6 repelling beads joined by 7 springs

Classical beads a to f move in three dimensions. Each of the springs ab, af, bc, bd, cd, cf, de has the energy r²/2, and each of the 15 pairs of beads adds 1/r, r being their distance. Springs can cross. Enclose the lowest energy E₀.

Bounds are rounded outwards (lower ones down, upper ones up), the best c down, and energies in other dimensions up. Gaps come from the printed bounds.

For any w > 0, 1/r ≥ m(w) − wr²/2 with m = (3/2)w^(1/3), and equality at w = 1/r³. Giving each pair a weight w leaves Σ m(w) plus a quadratic form in the positions, with the matrix Ω = L − L(w), where L is the springs' graph Laplacian and L(w) that of the weights. So Ω ⪰ 0 proves E₀ ≥ Σ m(w).

Equal weights. The degrees are 2, 3, 3, 3, 1, 2, and det(λ − L) = λ(λ − 2)(λ² − 5λ + 3)(λ² − 7λ + 11). Its lowest nonzero root, 0.6972, must cover the eigenvalue 6w of L(w), so w = 0.1162 and E₀ ≥ 10.97.

Paths. There are 7, 6, 2 pairs at graph distances D = 1, 2, 3. Try w = c/D³. By Cauchy–Schwarz a pair's r² is at most D times the sum of r² along a shortest path, so it loads each spring there by c/D², shared equally among such paths. The loads, divided by c, are
de: 1 + 2/4 + 2/9 = 1.7222
ab bd cd cf: 1 + 2/4 + 1/9 = 1.6111
af bc: 1 + 1/4 = 1.25
Loads up to 1 keep Ω ⪰ 0, so c ≈ 0.581. The unrounded c gives m ≈ 1.2514, 0.6257, 0.4171 and E₀ ≥ 13.34. Testing Ω directly allows c = 0.6222, for 13.65.

Free weights. E is convex in the Gram matrix of the beads, so its minimum in 5 dimensions is easy to find, and its unrounded distances give the best w, here rounded down.
pairs | D | r | w | m
ab cf | 1 | 1.217 | 0.555 | 1.2327
af | 1 | 1.107 | 0.737 | 1.3549
bc | 1 | 1.034 | 0.904 | 1.4504
bd cd | 1 | 1.189 | 0.594 | 1.2609
de | 1 | 1.205 | 0.571 | 1.2444
ac bf | 2 | 1.620 | 0.235 | 0.9257
ad df | 2 | 2.353 | 0.0767 | 0.6373
be ce | 2 | 2.334 | 0.0786 | 0.6425
ae ef | 3 | 3.535 | 0.0226 | 0.4241
Ω has the diagonal 0.374, 0.633, 0.633, 1.088, 0.227, 0.374, and exact elimination finds only the positive pivots 0.374, 0.103, 0.159, 0.05, 0.0006. So E₀ ≥ 14.2961. Weights of 14 digits (<0.01 s) give 14.300753, and with the best of 150 descents in 3D,
14.300753 ≤ E₀ ≤ 14.300754.

Relative to the upper bound, the gap is 23% with equal weights, 6.7% with paths, 4.6% with the best c and under 0.0001% with free weights. The relaxed optimum spans 2 dimensions (numerically), with Σx² = 9.14, 1.15 along its principal axes. In a ground state the form ½ Σ Ω_ij x_i·x_j of the 14-digit weights can't exceed their gap, 1×10⁻⁶. Past its lowest 3, the eigenvalues of that Ω exceed 0.35, so the squared distances from a plane sum to at most 6×10⁻⁶. In 1D the best found is 15.664.